The order of the levels of a Coulomb-plus-square-root potential for bottom–charm mesons

In the continuum in three dimensions, H = −0.4∇² + V(r), in GeV and GeV⁻¹, for a reduced mass of 1.25, with V(r) = −0.2/r + 0.7√r. A level's label starts with its number of radial nodes plus one. In what order do the lowest levels come, and how short a proof does each step have?

Bounds are rounded outwards (lower ones down, upper ones up), and each staircase's heights away from the curve that it bounds, sometimes with an extra margin. Gaps between levels come from the printed numbers.

At a fixed energy ε, w = √r times the radial function obeys w″ = Qw in the variable ln r, with Q = (ℓ + ½)² + 2.5r²(V − ε). By Sturm's theorem its zeros count the sector's levels below ε, and raising Q can only remove zeros. So a staircase above Q can prove that one level is below ε, and a staircase below Q that the next is above. The table lists consecutive levels from a validated integration, with the running number of states, not counting spin. It then gives the uncertified kinetic energy, the gap to the next level, between the middles of their intervals and relative to the lower one's kinetic energy, a separating ε, and the fewest steps found for the two staircases, with at most 60 each and round radii.

level | E between | states | ⟨T⟩ | gap | ε | steps
1s | 0.9906 and 0.9907 | 1 | 0.299 | 122% | 1.2 | 6 + 3
1p | 1.3542 and 1.3543 | 4 | 0.324 | 46% | 1.43 | 9 + 14
2s | 1.5042 and 1.5043 | 5 | 0.358 | 27% | 1.57 | 19 + 11
1d | 1.6023 and 1.6024 | 10 | 0.358 | 34% | 1.64 | 14 + 9
2p | 1.7238 and 1.7239 | 13 | 0.383 | 20% | 1.78 | 18 + 14
1f | 1.8010 and 1.8011 | 20 | 0.389 | 10% | – | none found
3s | 1.8409 and 1.8410 | 21 | 0.410 | 15% | 1.89 | 33 + 57
2d | 1.9041 and 1.9042 | 26 | 0.411 | 16% | 1.95 | 18 + 12
1g | 1.9704 and 1.9705 | 35 | 0.418 | – | – | –

Two of these pairs of staircases are written out below. On a step of height ±k², let a be k times its length in ln r. Then y = w′/w becomes k(y + k tanh a)/(k + y tanh a) for +k², and k(y − k tan a)/(k + y tan a) for −k². A finite first step starts w at y = k, and the last step adds a zero if it's entered with y < −k. A wall is an infinitely high step, which starts w at zero or ends the count. Each row gives the radius where a step ends, its height (proved in interval arithmetic), a, the new y and the zeros so far. The proof itself uses unrounded a and y.

For 1p < 1.43, Q = 2.25 − 0.5r − 3.575r² + 1.75r^(5/2), and a staircase above Q must give at least one zero:
r | height | a | y | zeros
0.9 | 2.26 | – | 1.503 | 0
1.35 | 0.25 | 0.2027 | 1.001 | 0
1.75 | −1.23 | 0.2878 | 0.5310 | 0
2.15 | −2.48 | 0.3242 | 0.001648 | 0
3.4 | −3.47 | 0.8537 | −2.133 | 0
4 | −0.94 | 0.1576 | −3.515 | 0
4.8 | 5.82 | 0.4398 | −6.335 | 0
6.3 | 31.55 | 1.527 | 46.50 | 1
∞ | wall | – | – | 1

For 2s > 1.43, Q = 0.25 − 0.5r − 3.575r² + 1.75r^(5/2), and a staircase below Q must give at most one zero:
r | height | a | y | zeros
0.125 | 0.14 | – | 0.3742 | 0
0.235 | −0.02 | 0.08928 | 0.2923 | 0
0.36 | −0.26 | 0.2175 | 0.1594 | 0
0.49 | −0.56 | 0.2307 | −0.01558 | 0
0.61 | −0.88 | 0.2055 | −0.2118 | 0
0.76 | −1.32 | 0.2526 | −0.5338 | 0
0.91 | −1.79 | 0.2410 | −0.9564 | 0
1.1 | −2.41 | 0.2944 | −1.755 | 0
1.4 | −3.4 | 0.4447 | −4.819 | 0
3.7 | −6.23 | 2.426 | −0.9884 | 1
4.3 | −4.46 | 0.3174 | −1.988 | 1
4.9 | −0.91 | 0.1246 | −2.851 | 1
5.9 | 4.97 | 0.4140 | −3.965 | 1
∞ | 20.82 | – | k ≈ 4.563 | 1

For 1d < 1.64, Q = 6.25 − 0.5r − 4.1r² + 1.75r^(5/2), and a staircase above Q must give at least one zero:
r | height | a | y | zeros
1.15 | 6.26 | – | 2.502 | 0
1.55 | 2.74 | 0.4941 | 1.927 | 0
1.85 | 0.86 | 0.1641 | 1.553 | 0
2.15 | −0.56 | 0.1125 | 1.190 | 0
2.45 | −1.91 | 0.1805 | 0.8101 | 0
2.75 | −3.14 | 0.2047 | 0.4039 | 0
3.1 | −4.18 | 0.2449 | −0.1021 | 0
4.1 | −5.09 | 0.6308 | −1.809 | 0
4.6 | −3.38 | 0.2116 | −2.795 | 0
5.1 | −0.14 | 0.03861 | −3.949 | 0
5.7 | 5.94 | 0.2711 | −5.785 | 0
6.5 | 18.28 | 0.5615 | −11.59 | 0
8.6 | 78.28 | 2.477 | 9.828 | 1
∞ | wall | – | – | 1

For 2p > 1.64, Q = 2.25 − 0.5r − 4.1r² + 1.75r^(5/2), and a staircase below Q must give at most one zero:
r | height | a | y | zeros
0.64 | 0.82 | – | 0.9055 | 0
0.99 | −0.56 | 0.3264 | 0.4626 | 0
1.3 | −1.96 | 0.3814 | −0.08722 | 0
1.65 | −3.62 | 0.4536 | −1.038 | 0
2.1 | −5.7 | 0.5758 | −3.605 | 0
4.9 | −9.66 | 2.633 | −1.139 | 1
5.7 | −5.64 | 0.3592 | −2.476 | 1
6.8 | 1.93 | 0.2451 | −3.747 | 1
∞ | 20.27 | – | k ≈ 4.502 | 1